Four protons and four neutrons in the 0g9/2 shell with pairing and a quadrupole force: bounds on the lowest I = 20, T = 0 level

Four protons and four neutrons occupy one j = 9/2 orbit, a finite basis of 20 states, as in the simplest model of ⁸⁸Ru on a ⁸⁰Zr core. In MeV,
H = −2 n₀ − 0.88 n₁ − 0.65 n₂ − 0.35 n₃ − 0.02 n₄ + 0.29 n₅ + 0.48 n₆ + 0.48 n₇ + 0.18 n₈ − 0.55 n₉,
where n_J counts the pairs of angular momentum J = 0, …, 9 (isospin 1 for even J, 0 for odd). The pair energies are those of a quadrupole–quadrupole attraction, rounded, with a further 1 MeV of attraction for J = 0. Bound E, the lowest of the five levels with total spin I = 20 and isospin T = 0.

Bounds are rounded outwards (lower ones down, upper ones up), and the certificate's collected terms down. Gaps and percentages come from the printed numbers.

⟨H⟩ depends only on the mean n_J ≥ 0, so minimizing it under any conditions that every state obeys bounds E from below. There are 8·7/2 = 28 pairs, so E ≥ 28·(−2) = −56. Written as a sum over pairs, T² fixes Y = n₀ + n₂ + n₄ + n₆ + n₈ at T(T + 1)/2 + 3·8·6/8 = 18. Likewise I² fixes X = 2 n₁ + 6 n₂ + 12 n₃ + 20 n₄ + 30 n₅ + 42 n₆ + 56 n₇ + 72 n₈ + 90 n₉ at I(I + 1) + 8·6·j(j + 1) = 420 + 1188 = 1608. These sum rules give −20.07, at n₀ = 49/6, n₈ = 59/6 and n₉ = 10.

The square of the rank-k multipole operator (k = 2, …, 9) can't be negative. Recoupled into pairs, it is G_k = 8 + 2 Σ R_k(J) n_J ≥ 0, with R_k(J) = −10(−1)^J{9/2 9/2 J; 9/2 9/2 k} (a 6j symbol). The isovector one (k ≥ 1) is G′_k = 24 + 2 (Σ_(J even) − 3 Σ_(J odd)) R_k(J) n_J ≥ 0. The SO(5) quasi-spin Casimir gives n₀ = [(8 − v)(18 − v)/4 + t(t + 1)]/10 at seniority v and reduced isospin t. State counting allows (v, t) = (6, 1) and (8, 0), with n₀ = 4/5 and 0, so n₀ ≤ 4/5.

Of these 18 inequalities the minimum violates seven. Each step imposes the violated one that raises the bound most. Only the closest runners-up are named, and bounds come from the unrounded minima.
1. Imposing n₀ ≤ 4/5 gives E ≥ −10.68, at n₀ = 4/5, n₂ = 442/55, n₈ = 504/55 and n₉ = 10. In its place, G₃ (which was −12) would give −13.49, G′₃ (which was −20) would give −14.02 and G₅ (which was −12) would give −14.26.
2. G′₁ = 24 − (198 n₀ − 570 n₁ + 174 n₂ − 450 n₃ + 118 n₄ − 234 n₅ + 30 n₆ + 78 n₇ − 90 n₈ + 486 n₉)/99 is −32.5 there. Imposing G′₁ ≥ 0 gives E ≥ −8.91, at n₀ = 4/5, n₁ = 201/88, n₂ ≈ 4.99, n₈ ≈ 12.21 and n₉ = 679/88. In its place, G′₃ (which was −9.8) would give −9.40, G₃ (which was −2.3) would give −10.01 and G₉ (which was −2.4) would give −10.08.
3. G₃ = 8 − (6006 n₀ + 4550 n₁ + 2093 n₂ − 555 n₃ − 2429 n₄ − 2709 n₅ − 1120 n₆ + 1568 n₇ + 2940 n₈ − 1764 n₉)/3003 is −7.96 there. Imposing G₃ ≥ 0 gives E ≥ −6.60, at n₀ = 4/5, n₁ = 201/88, n₂ ≈ 0.985, n₄ ≈ 5.08, n₈ ≈ 11.13 and n₉ = 679/88. In its place, G′₂ (which was −9.6) would give −7.30.
4. G′₂ = 24 + (66 n₀ − 174 n₁ + 43 n₂ − 69 n₃ + n₄ + 57 n₅ − 32 n₆ + 96 n₇ − 12 n₈ − 108 n₉)/33 is −14.3 there. Imposing G′₂ ≥ 0 gives E ≥ −5.91, at n₀ = 4/5, n₂ ≈ 3.20, n₃ ≈ 1.80, n₄ ≈ 2.28, n₅ ≈ 1.01, n₈ ≈ 11.73 and n₉ ≈ 7.19. In its place, G′₄ (which was −2.2) would give −6.57.
5. G′₃ = 24 − (6006 n₀ − 13650 n₁ + 2093 n₂ + 1665 n₃ − 2429 n₄ + 8127 n₅ − 1120 n₆ − 4704 n₇ + 2940 n₈ + 5292 n₉)/3003 is −5.9 there. Imposing G′₃ ≥ 0 gives E ≥ −5.35, at n₀ = 4/5, n₁ ≈ 0.00777, n₂ ≈ 2.46, n₃ ≈ 2.18, n₄ ≈ 3.21, n₇ ≈ 0.882, n₈ ≈ 11.53 and n₉ ≈ 6.93. In its place, G₄ (which was −2.0) would give −5.54.
6. G₄ = 8 + (2574 n₀ + 1534 n₁ + 39 n₂ − 1041 n₃ − 1051 n₄ − 51 n₅ + 984 n₆ + 664 n₇ − 1116 n₈ + 324 n₉)/1287 is −2.50 there. Imposing G₄ ≥ 0 gives E ≥ −5.34, at n₀ = 4/5, n₁ ≈ 0.984, n₂ ≈ 2.46, n₃ ≈ 0.0804, n₄ ≈ 3.21, n₅ ≈ 1.65, n₇ ≈ 0.263, n₈ ≈ 11.53 and n₉ ≈ 7.02.
Now all 18 hold. For a certificate, subtract the conditions with rounded multipliers, collect terms, and give all 28 pairs the lowest coefficient:
H ≥ H − 0.8545 (4/5 − n₀) − 0.1151 G′₁ − 0.2929 G₃ − 0.1667 G′₂ − 0.09622 G′₃ − 0.003229 G₄ − 0.2119 (Y − 18) − 0.01384 (X − 1608)
≥ 13.9438 − 0.6889 n₀ − 0.6889 n₁ − 0.6888 n₂ − 0.6889 n₃ − 0.6887 n₄ − 0.6889 n₅ − 0.2643 n₆ − 0.6888 n₇ − 0.6887 n₈ − 0.6884 n₉
≥ 13.9438 − 28·0.6889 ≥ −5.35. The unrounded certificate, which isn't printed, proves the stronger −5.34.
Leaving out one group at a time, the linear program falls to −9.47 without the G′_k, to −7.30 without the odd-rank G_k, to −6.54 without seniority and to −5.35 without the even-rank G_k.

Trial states in this sector bound E from above. One of greatest G₂, with n_J ≈ 0.38, 0.34, 1.40, 0.67, 2.26, 1.07, 4.26, 2.28, 9.70, 5.66, gives E ≤ −0.17. The best I = 20, T = 0 vector in 20 determinants (9 ms), with n_J ≈ 0.53, 0.36, 1.25, 0.62, 2.16, 1.07, 4.38, 2.34, 9.69, 5.60, gives E ≤ −0.24. The best vector's excess of 5.11 MeV over −5.35 comes from the certificate's terms (multiplier times value in the unrounded state), led by 0.4246·4.38 for n₆ (36%), 0.1667·6.11 for G′₂ (20%), 0.09622·8.14 for G′₃ (15%), 0.2929·2.57 for G₃ (15%) and 0.1151·3.74 for G′₁ (8%).

For O of the form a†a†a† (T1) or a†a†a (T2), the three-body terms of O†O + OO† ≥ 0 cancel, which leaves 49 matrix conditions on the n_J, of size ≤ 10. Step 6 violates 21, above all T2 at rank 3/2 and isospin 1/2. That one implies 24 n₀ + 23 n₁ + 3 n₂ + 5 n₃ + 2 n₄ + 16 n₅ + 80 n₆ + 33 n₇ − 55 n₈ + 28 n₉ ≥ 0, where step 6 has −346, and this cut alone gives −3.86. With all 49, a minimum (uncertified) has n_J ≈ 0.80, 0.35, 1.04, 0.76, 2.50, 0.97, 3.68, 2.15, 9.98, 5.77.
conditions | E ≥ | gap | time
sum rules | −20.07 | 800% | <1 ms
linear program | −5.34 | 206% | 2 ms
+ T1 | −4.46 | 170% | 20 ms
+ T2 | −1.21 | 39% | 70 ms
Gaps to the upper bound are shares of the 2.48 MeV spread of the pair energies. So −1.21 ≤ E ≤ −0.24 MeV, with the lower bound from the T2 row, whose own certificate isn't printed.

Nearby spins have these numbers of levels, two lower bounds and upper bound.
I | levels | linear program | + T1, T2 | E ≤
16 | 20 | −7.90 | −3.95 | −2.57
17 | 11 | −6.92 | −2.89 | −0.62
18 | 11 | −6.42 | −2.36 | −1.49
19 | 5 | −5.90 | −1.81 | 0.58
20 | 5 | −5.34 | −1.21 | −0.24
21 | 2 | −3.71 | 0.19 | 2.53
22 | 2 | −2.97 | 0.86 | 1.40
24 | 1 | −1.39 | 2.60 | 2.67
A further trial vector, of unrestricted spin, puts the lowest T = 0 level at or below −8.43. Run on all 24 possible spins, listed or not, the linear program leaves I ≤ 14 for it, the least bound among the rest being −7.90 at I = 16. Adding T1 and T2 leaves I = 0, 2 or 4, the least bound among the rest being −8.35 at I = 3.